Spin conditions in density-matrix bounds: nitrososilylene (HSiNO) with N–O at 2 Å, (4e, 4o)

The model geometry is planar Cs, with these bond lengths in Å: Si–N 1.68; N–O 1.16; Si–H 1.43. Angles: Si–N–O 180°, H–Si–N 91°. From there N–O is set to 2 Å, the pieces moving rigidly. H is the Coulomb Hamiltonian of 4 electrons in the 4 natural orbitals of a CASSCF/cc-pVDZ solution, averaged equally over ³A′ and ¹A′, with 13 inner orbitals (10 a′, 3 a″) kept full. This finite model is defined by its integrals in double precision, and its lower bounds say nothing about the continuum.

Orbitals (Cs labels; main atomic weights):
1 (a′): σ(N–O); O 2p 51%, N 2p 40%
2 (a′): in-plane π(N–O); O 2p 55%, N 2p 42%
3 (a′): in-plane π*(N–O); N 2p 51%, O 2p 45%
4 (a′): σ*(N–O); O 2p 48%, N 2p 38%

The determinant Φ with occupations |2110⟩ and unpaired spins up lies at −418.4850 hartree. E is H's lowest triplet eigenvalue, in millihartree (mEh) from there, and −E will be called the correlation energy. How much does each way of imposing the spin tighten the lower bound, and can the bounds order the triplet and the singlet of this H?

Energy bounds are rounded outwards (lower ones down, upper ones up). The gaps and percentages that follow come from the printed numbers, and are rounded up where marked ≤.

⟨H⟩ is linear in the one- and two-electron density matrices (the moments), so its minimum under conditions that every state obeys is a lower bound, here certified in interval arithmetic. The minimizing moments are called the optimum. With annihilators a, occupations n = a†a and their total N, ⟨B†B⟩ ≥ 0 for any linear combination B of monomials aa (D), a†a† (Q) or a†a (G). For aaa (T1) or a†aa (T2), the three-electron terms cancel in ⟨B†B + BB†⟩ ≥ 0. T2′ is ⟨B†B + CC†⟩ ≥ 0, where C is of type a†aa and B adds single annihilators to it.

Full CI (15 ³A′ functions) gives a state Ψ with the leading weights |2110⟩ 0.717, |0112⟩ 0.136, |1201⟩ 0.088, |1021⟩ 0.056, |1111⟩ 0.00080, |1102⟩ 0.00057 and occupations 1.581, 1.032, 0.968, 0.420. Ψ proves E ≤ −112.595 and is numerically exact, so a lower bound's gap to that is its own slack. The lowest singlet (¹A′, led by |2200⟩ 0.531, |2020⟩ 0.229) is at most −128.138 and the lowest quintet (⁵A′, led by |1111⟩ 1.00) is at most −58.3.

With only ⟨X(N − 4)⟩ = 0, for X = 1 or a†a, every spin is admitted, so the singlet caps the bound at −128.138. ⟨X(S_z − 1)⟩ = 0 admits every S ≥ 1. ⟨S²⟩ = 2 on spin-averaged moments admits mixtures, such as 2/3 singlet and 1/3 quintet (2/3×0 + 1/3×6 = 2). Those trial states give 2/3×(−128.138) + 1/3×(−58.3) ≈ −104.9, which is above E, so this mixture does no harm. One can also fix ⟨S²⟩ together with any S_z of the triplet. In the top component, S_z = 1, which is Ψ's and has 3 ↑ and 1 ↓ electrons, ⟨S₋S₊⟩ = 2 − 1×2 = 0, so ⟨XS₊⟩ = 0 as well.

Lower bounds on E, with gaps over the correlation energy:
imposed | moments | DQG | DQG+T1 | DQG+T1+T2′ | seconds | ⟨S²⟩ at DQG
no spin | 86 | −135.7 (21%) | −129.85 (15%) | −128.93 (15%) | 0.03/0.04/0.1 | 0.58
S², averaged | 86 | −128.05 (14%) | −113.091 (0.44%) | −112.835 (0.21%) | 0.03/0.04/0.1 | 2.00
S_z = 1 alone | 198 | −112.596 (≤ 0.00089%) | −112.596 (≤ 0.00089%) | −112.596 (≤ 0.00089%) | 0.07/0.08/0.3 | 2.00
S², S_z = 0 | 198 | −128.02 (14%) | −112.952 (0.32%) | −112.819 (0.20%) | 0.06/0.09/0.3 | 2.00
S², S_z = 1, S₊ | 198 | −112.596 (≤ 0.00089%) | −112.596 (≤ 0.00089%) | −112.596 (≤ 0.00089%) | 0.06/0.08/0.3 | 2.00

The top component closes 99.99% of the averaged DQG gap. In a true triplet, the projection theorem gives that component's n↑, n↓ = n/2 ± 1/2 ⟨s·S⟩ for an orbital with occupation n and spin s. At the DQG optima (uncertified):
orbital | n↑, n↓ in Ψ | top component | averaged n | averaged ⟨s·S⟩ | implied n↑, n↓
1 | 0.863, 0.718 | 0.863, 0.718 | 1.602 | 0.101 | 0.852, 0.751
2 | 0.943, 0.088 | 0.943, 0.088 | 1.116 | 0.897 | 1.007, 0.110
3 | 0.911, 0.056 | 0.911, 0.056 | 0.882 | 0.898 | 0.890, −0.008
4 | 0.282, 0.137 | 0.282, 0.137 | 0.400 | 0.104 | 0.252, 0.148
No triplet has n₂↑ = 1.007 or n₃↓ = −0.008.

With averaged moments, the DQG optimum violates T1, for example on orbitals 1 [σ(N–O)], 2 [in-plane π(N–O)] and 4 [σ*(N–O)]. For B = a₄↑a₂↓a₁↑ (braces are anticommutators), {B†, B} = n₁↑n₂↓n₄↑ + (1−n₁↑)(1−n₂↓)(1−n₄↑) = 1 − n₁↑ − n₂↓ − n₄↑ + n₁↑n₂↓ + n₁↑n₄↑ + n₂↓n₄↑ has the mean 0.048 in the averaged Ψ, but −0.027 in that optimum.

With averaged moments, the DQG optimum violates T2, for example on orbitals 1 [σ(N–O)] and 3 [in-plane π*(N–O)]. For B = a†₁↓a₃↓a₁↑, {B†, B} = n₁↑(1−n₁↓)n₃↓ + (1−n₁↑)n₁↓(1−n₃↓) = n₁↓ − n₁↑n₁↓ + n₁↑n₃↓ − n₁↓n₃↓ has the mean 0.073 in the averaged Ψ, but −0.035 in that optimum.

The singlet is bounded with averaged moments and ⟨S²⟩ = 0. With the top component's bounds and the two trial energies, that encloses its height above the triplet.
conditions | singlet ≥ | at least | at most
DQG | −133.55 | −133.55 − (−112.595) = −20.955 | −128.138 − (−112.596) = −15.542
DQG+T1 | −129.836 | −129.836 − (−112.595) = −17.241 | −128.138 − (−112.596) = −15.542
DQG+T1+T2′ | −128.929 | −128.929 − (−112.595) = −16.334 | −128.138 − (−112.596) = −15.542
DQG proves that the singlet is the lower of the two in these orbitals, and the last rung pins the splitting to a width of 0.792, or 5.1% of the trial energies' difference.